Weighted cluster bounds for the Hubbard model on the hyperkagome lattice at n = 1

Spin-½ electrons move on an infinite three-dimensional lattice with sites A, B, C, D, E and F in each cell. Each cell's bonds, with the far end's cell offset in brackets, are A–B, A–C, A–D, B–C, B–E, C–F, D–B(1,0,0), D–E(1,0,0), E–C(0,1,0), E–F(0,1,0), F–A(0,0,1), F–D(0,0,1). Each site has four bonds.

  H = −Σ_bonds t T_ij + Σ_sites U d_i,

with T_ij = Σ_σ (c†_iσ c_jσ + h.c.), n_i = n_i↑ + n_i↓ and d_i = n_i↑ n_i↓. Here t = 1 and U = 5. There is n = 1 electron per site, and e is the ground-state energy per site. How well do clusters of 2 to 9 sites, and stars, bound e from below?

Bounds are rounded outwards (lower ones down, upper ones up), and levels are rounded down unless marked “about”. Unless stated otherwise, gaps and percentages come from the printed numbers.

Single bonds. Sharing each site's terms equally among its bonds writes H as a sum of two-site operators h.
  12 per cell: h = −T_12 + 1.25(d_1 + d_2). Its covalent and even ionic singlets form [[0, −2], [−2, 1.25]]. With N = 0 to 4 electrons the lowest levels are 0, −1, 0.625 − 0.125√281 ≥ −1.4704, 0.25 and 2.5.
A bond holds N = 2 on average, and that level lies on the levels' lower convex hull, so e ≥ 2 × [−1.4704] = −2.9408.

Stars. Give each site its own terms, with μ = 2.5, and half of each of its bonds. Its neighbours then enter through a single orbital 2, with hopping ½√(Σt²).
  Σt² = 4 × 1², so h = −T_12 + 5 d_1 − 2.5 n_1, with lowest levels 0, −1.25 − 0.25√41 ≥ −2.8508, −1.25 − 0.25√89 ≥ −3.6085, −1.25 − 0.25√41 ≥ −2.8508 and 0 for N = 0 to 4.
So e ≥ [6 × (−3.6085) + 2.5 × 6]/6 = −1.1085.

Upper bounds come from trial states. Uncorrelated sites, filled at random so as to minimize just the on-site terms, have energy 0. A Hartree–Fock state (local spins up to 0.37, hardly any net spin) gives e ≤ −0.5761. Separate rods holding 19/24 of the bonds, in matrix-product states of bond dimension 120, give e ≤ −0.6123. A gap is the distance from a lower bound to −0.6123, relative to the energy 0.6123 gained over the uncorrelated sites.

Anderson's clusters. Averaging a ground state over the lattice's symmetries keeps its energy and gives equivalent terms equal means. All sites are equivalent. So if a cluster operator h has the same total coefficient, for each type of term, as one cell of H − μ Σ n_i, then 6e − 6μ = ⟨h⟩, which is at least the lowest level λ of h over all sectors of particle number and Sᶻ. Each bound has its own best μ, and a cluster's means refer to a mixture of the lowest states of h with the right density. The table gives the lower bound on e when each total is shared equally, and when the shares are optimized. Sites are named by position, so B100 is site B of cell (1,0,0).
row | sites | shape | bonds | largest sector | equal weights | optimized | gap | seconds
(a) | A000 B000 C000 | triangle | 3 | 9 | −1.1424 | −1.1424 | 87% | <0.1
(b) | A000 B000 C000 D000 | triangle, one dangling site | 4 | 36 | −1.4247 | −1.1020 | 80% | <0.1
(c) | D000 A100 B100 C100 E100 | two triangles | 6 | 100 | −1.0807 | −1.0265 | 68% | 0.1
(d) | A000 D000 B100 E100 C110 F110 | two triangles, one dangling site | 7 | 400 | −1.2326 | −1.0168 | 66% | 0.8
(e) | D010 E100 A110 B110 C110 E110 F110 | three triangles | 9 | 1225 | −1.0533 | −0.9774 | 60% | 1
(f) | A000 D000 A100 B100 C100 E100 C110 F110 | three triangles, one dangling site | 10 | 4900 | −1.1325 | −0.9485 | 55% | 6
(g) | D011 E101 F110 A111 B111 C111 D111 E111 F111 | four triangles | 12 | 15876 | −1.0224 | −0.9087 | 48% | 34
With equal weights (b), (d) and (f) each lose to some smaller cluster. Optimized, (d) with 6 sites beats every equal-weight row.

Number the sites as listed, from 1. Row (b) has bonds 12 13 14 23. Its optimized weights, at μ = 3.75, round to
  h = −7.8(T_12 + T_13)/2 − 0.72 T_14 − 3.48 T_23 + 13 d_1 + 17.14(d_2 + d_3)/2 − 0.14 d_4 − 9 n_1 − 13.72(n_2 + n_3)/2 + 0.22 n_4.
With 0, 1, 2, … electrons the lowest levels are about 0.00, −15.24, −27.77, −29.114, −29.112, −29.106, −27.58, −22.39, −15.00. The proved minimum gives e ≥ [−29.1137 + 3.75 × 6]/6 ≥ −1.1023. A separate certificate, not shown, has less rounded coefficients, and its own minimum over all particle numbers gives −1.1020.

Row (c) has bonds 13 15 23 24 34 35. Its optimized weights, at μ = 3.26, round to
  h = −9.92(T_13 + T_23 + T_34 + T_35)/4 − 2.08(T_15 + T_24)/2 + 13.69(d_1 + d_2 + d_4 + d_5)/4 + 16.31 d_3 − 9.82(n_1 + n_2 + n_4 + n_5)/4 − 9.74 n_3.
The levels are about 0.00, −12.48, −19.82, −22.97, −25.53, −25.719, −25.66, −23.91, −22.19, −18.34, −9.12. The proved minimum gives e ≥ [−25.7186 + 3.26 × 6]/6 ≥ −1.0265.

Row (d) has bonds 12 23 24 34 45 46 56. Its optimized weights, at μ = 3.22, round to
  h = −0.27 T_12 − 1.27 T_23 − 2.56 T_24 − 2.43 T_34 − 4.52(T_45 + T_46)/2 − 0.95 T_56 + 0.04 d_1 + 4.72 d_2 + 3.8 d_3 + 14.85 d_4 + 6.59(d_5 + d_6)/2 + 0.04 n_1 − 3.18 n_2 − 2.61 n_3 − 9.01 n_4 − 4.56(n_5 + n_6)/2.
The levels are about 0.00, −11.83, −19.26, −22.53, −25.17, −25.383, −25.425, −25.402, −25.03, −23.28, −21.02, −17.17, −8.64. The proved minimum gives e ≥ [−25.4251 + 3.22 × 6]/6 ≥ −1.0176. A separate certificate with less rounded coefficients gives −1.0168.

Row (f) has bonds 12 24 26 34 35 45 46 67 68 78. In its certificate, at μ = 3.15, h is the sum over rows of the coefficient times the average of the operators.
operators | equal share | mean at equal shares (uncertified) | optimized coefficient, rounded
T_ij, total −12:
  T_12 | 1/10 | 1.47 | −0.49
  T_24, T_26 | 1/5 | 0.64 | −3.52
  T_34, T_45, T_67, T_68 | 2/5 | 0.55 | −4.69
  T_35, T_78 | 1/5 | 1.49 | −0.92
  T_46 | 1/10 | 1.30 | −2.38
d_i, total 30:
  d_1 | 1/8 | 0.24 | 0.14
  d_2 | 1/8 | 0.19 | 5
  d_3, d_5, d_7, d_8 | 1/2 | 0.09 | 6.19
  d_4, d_6 | 1/4 | 0.17 | 18.67
n_i, total −18.9:
  n_1 | 1/8 | 1.19 | −0.04
  n_2 | 1/8 | 1.07 | −3.11
  n_3, n_5, n_7, n_8 | 1/2 | 0.93 | −4.19
  n_4, n_6 | 1/4 | 1.02 | −11.56
The levels are about 0.00, −9.48, −16.93, −19.58, −21.80, −23.46, −24.48, −24.581, −24.591, −24.572, −24.38, −23.55, −22.72, −21.28, −18.54, −14.17, −7.80. The proved minimum gives e ≥ [−24.5909 + 3.15 × 6]/6 ≥ −0.9485. Equal weights let ⟨T_35⟩ exceed ⟨T_34⟩ by 0.94, and the optimum brings both to about 0.84.

Reweighting (f) gains 0.1840, or 35% of its gap at equal weights. By the unrounded bounds of separate runs, reweighting only T_ij gives 41% of that gain, only n_i gives 27% and only d_i gives 23%. Reweighting all but T_ij gives 37%, all but n_i gives 47% and all but d_i gives 45%.

The gap 0.3362 of (f) splits among the terms of H by the difference of their uncertified means:
term | coefficient per site | mean in the bound | in the best trial state | part of the gap
T_ij | −2 | 0.8387 | 0.6142 | 0.449
d_i | 5 | 0.1458 | 0.1232 | −0.113

Result: −0.9087 ≤ e ≤ −0.6123, a gap of 48%. The lower bound comes from row (g), by a separate certificate that is not shown. The best mean-field energy found, −0.5761, is too high by 0.0362 to 0.3326.